A sum of squares for a p-wave superconductor on an open chain of three sites

The c are fermion operators, and n = c†c. The number of particles is free. Enclose the lowest eigenvalue E₀ of
  (a) H = (c₂c₁ + c₃c₂ − c†₁c₂ − c†₂c₃ + h.c.)
  (b) H = 2n₁ + 2n₃ + (2c₂c₁ + 2c₃c₂ − 3c†₁c₂ − 3c†₂c₃ + h.c.)
  (c) H = 2n₁ − 2n₂ + 2n₃ + (c₂c₁ + c₃c₂ − 3c†₁c₂ − 3c†₂c₃ + h.c.)

Bounds are rounded outwards (lower ones down, upper ones up). Unless stated otherwise, percentages come from the rounded numbers as printed.

(a) The aim is to write the energy as a constant plus squares A†A, whose means cannot be negative. H is unchanged by complex conjugation. Average the ground state over the group that this generates, and write ≃ between operators that then have equal means. Then H ≃ 2c₂c₁ + 2c₃c₂ − 2c†₁c₂ − 2c†₂c₃. Take
  A₁ = c₁ − c₂ + c†₁ + c†₂
    A₁†A₁ = 2 + (2c₂c₁ − 2c†₁c₂ + h.c.) ≃ 2 + 4c₂c₁ − 4c†₁c₂
  A₂ = c₂ − c₃ + c†₂ + c†₃
    A₂†A₂ = 2 + (2c₃c₂ − 2c†₂c₃ + h.c.) ≃ 2 + 4c₃c₂ − 4c†₂c₃
Let W = A₁†A₁ + A₂†A₂, and compare it with the energy term by term:
operator | coefficient in W | in 2H
c†₁c₂ | −4 | −4
c†₂c₃ | −4 | −4
c₂c₁ | 4 | 4
c₃c₂ | 4 | 4
1 | 2 + 2 = 4 | 0
So 2H ≃ W − 4. As ⟨W⟩ ≥ 0, E₀ ≥ −2.

For an upper bound, take the state (unnormalized; a ket lists its sites' occupations, and its own creation operators stand in the order of those sites):
  |100⟩ + |010⟩ + |001⟩ − |111⟩ on sites 1, 2 and 3, with ⟨c†₁c₂⟩ = ⟨c†₂c₃⟩ = 1/4, ⟨c₂c₁⟩ = ⟨c₃c₂⟩ = −1/4
This gives −4·(1/4) = −1 from the hopping and 4·(−1/4) = −1 from the pairing. So ⟨H⟩ = −2. The bounds meet, so E₀ = −2.

(b) Average as before. Then H ≃ 2n₁ + 2n₃ + 4c₂c₁ + 4c₃c₂ − 6c†₁c₂ − 6c†₂c₃. Take
  A₁ = c₁ − 6c₂ + 8c₃ − 4c†₂ − 3c†₃
    A₁†A₁ = 25 + n₁ + 20n₂ + 55n₃ − (4c₂c₁ + 3c₃c₁ − 50c₃c₂ + 6c†₁c₂ − 8c†₁c₃ + 60c†₂c₃ + h.c.) ≃ 25 + n₁ + 20n₂ + 55n₃ − 8c₂c₁ − 6c₃c₁ + 100c₃c₂ − 12c†₁c₂ + 16c†₁c₃ − 120c†₂c₃
  A₂ = 3c₁ − 2c₂ + 8c†₁ + 12c†₂ + 5c†₃
    A₂†A₂ = 233 − 55n₁ − 140n₂ − 25n₃ + (52c₂c₁ + 15c₃c₁ − 10c₃c₂ − 102c†₁c₂ − 40c†₁c₃ − 60c†₂c₃ + h.c.) ≃ 233 − 55n₁ − 140n₂ − 25n₃ + 104c₂c₁ + 30c₃c₁ − 20c₃c₂ − 204c†₁c₂ − 80c†₁c₃ − 120c†₂c₃
  A₃ = 9c₁ − 5c₂ + 3c†₁ + 4c†₂
    A₃†A₃ = 25 + 72n₁ + 9n₂ + (51c₂c₁ − 57c†₁c₂ + h.c.) ≃ 25 + 72n₁ + 9n₂ + 102c₂c₁ − 114c†₁c₂
Let W = 5A₁†A₁ + A₂†A₂ + 4A₃†A₃:
operator | in W | in 120H
c†₁c₂ | 5·(−12) − 204 + 4·(−114) = −720 | −720
c†₂c₃ | 5·(−120) − 120 = −720 | −720
c₂c₁ | 5·(−8) + 104 + 4·102 = 472 | 480
c₃c₂ | 5·100 − 20 = 480 | 480
n₁ | 5 − 55 + 4·72 = 238 | 240
n₃ | 5·55 − 25 = 250 | 240
c†₁c₃ | 5·16 − 80 = 0 | 0
c₃c₁ | 5·(−6) + 30 = 0 | 0
n₂ | 5·20 − 140 + 4·9 = −4 | 0
1 | 5·25 + 233 + 4·25 = 458 | 0
So 120H ≃ W − 458 + 2n₁ + 4n₂ − 10n₃ + 8c₂c₁. As ⟨W⟩ ≥ 0 and products of n's have means in [0, 1] and the other terms in [−½, ½], E₀ ≥ (−458 − 10 − 4)/120 = −59/15 ≥ −3.9334.

For an upper bound, take the state:
  2|100⟩ + 3|010⟩ + 2|001⟩ − |111⟩ on sites 1, 2 and 3, with ⟨c†₁c₂⟩ = ⟨c†₂c₃⟩ = 1/3, ⟨c₂c₁⟩ = ⟨c₃c₂⟩ = −1/9, ⟨n₁⟩ = ⟨n₃⟩ = 5/18
This gives −12·(1/3) = −4 from the hopping, 8·(−1/9) = −8/9 from the pairing and 4·(5/18) = 10/9 from the site terms. So ⟨H⟩ = −34/9 ≤ −3.7777.

Hence −3.9334 ≤ E₀ ≤ −3.7777, a gap of 3.2% of the energy that the trial state gains by hopping and pairing (4.889). Numerically (uncertified) E₀ ≈ −3.7843, so the lower bound has 96% of the slack. Of the unrounded lower bound's slack in the ground state, in shares rounded to add up, the squares in turn hold 2%, 13%, 11%, and the leftover terms 74%.

(c) Average as before. Then H ≃ 2n₁ − 2n₂ + 2n₃ + 2c₂c₁ + 2c₃c₂ − 6c†₁c₂ − 6c†₂c₃. Take
  A₁ = 5c₁ − 2c₂ + c†₁ + 2c†₂
    A₁†A₁ = 5 + 24n₁ + (12c₂c₁ − 12c†₁c₂ + h.c.) ≃ 5 + 24n₁ + 24c₂c₁ − 24c†₁c₂
  A₂ = c†₁ + 2c†₂ + c†₃
    A₂†A₂ = 6 − n₁ − 4n₂ − n₃ − (2c†₁c₂ + c†₁c₃ + 2c†₂c₃ + h.c.) ≃ 6 − n₁ − 4n₂ − n₃ − 4c†₁c₂ − 2c†₁c₃ − 4c†₂c₃
  A₃ = 2c₁ − 5c₂ + 8c₃ − 3c†₂
    A₃†A₃ = 9 + 4n₁ + 16n₂ + 64n₃ − (6c₂c₁ − 24c₃c₂ + 10c†₁c₂ − 16c†₁c₃ + 40c†₂c₃ + h.c.) ≃ 9 + 4n₁ + 16n₂ + 64n₃ − 12c₂c₁ + 48c₃c₂ − 20c†₁c₂ + 32c†₁c₃ − 80c†₂c₃
Let W = 5A₁†A₁ + 32A₂†A₂ + 2A₃†A₃:
operator | in W | in 48H
c†₁c₂ | 5·(−24) + 32·(−4) + 2·(−20) = −288 | −288
c†₂c₃ | 32·(−4) + 2·(−80) = −288 | −288
c₂c₁ | 5·24 + 2·(−12) = 96 | 96
c₃c₂ | 2·48 = 96 | 96
n₁ | 5·24 + 32·(−1) + 2·4 = 96 | 96
n₂ | 32·(−4) + 2·16 = −96 | −96
n₃ | 32·(−1) + 2·64 = 96 | 96
c†₁c₃ | 32·(−2) + 2·32 = 0 | 0
1 | 5·5 + 32·6 + 2·9 = 235 | 0
So 48H ≃ W − 235. Thus E₀ ≥ −235/48 ≥ −4.8959.

For an upper bound, take the state:
  3|100⟩ + 6|010⟩ + 3|001⟩ − |111⟩ on sites 1, 2 and 3, with ⟨c†₁c₂⟩ = ⟨c†₂c₃⟩ = 18/55, ⟨c₂c₁⟩ = ⟨c₃c₂⟩ = −3/55, ⟨n₁⟩ = ⟨n₃⟩ = 2/11, ⟨n₂⟩ = 37/55
This gives −12·(18/55) = −216/55 from the hopping, 4·(−3/55) = −12/55 from the pairing and 4·(2/11) − 2·(37/55) = −34/55 from the site terms. So ⟨H⟩ = −262/55 ≤ −4.7636.

Hence −4.8959 ≤ E₀ ≤ −4.7636, a gap of 3.2% of the energy that the trial state gains by hopping and pairing (4.145). Numerically E₀ ≈ −4.7770, so the lower bound has 90% of the slack. The squares hold 12%, 4%, 84%.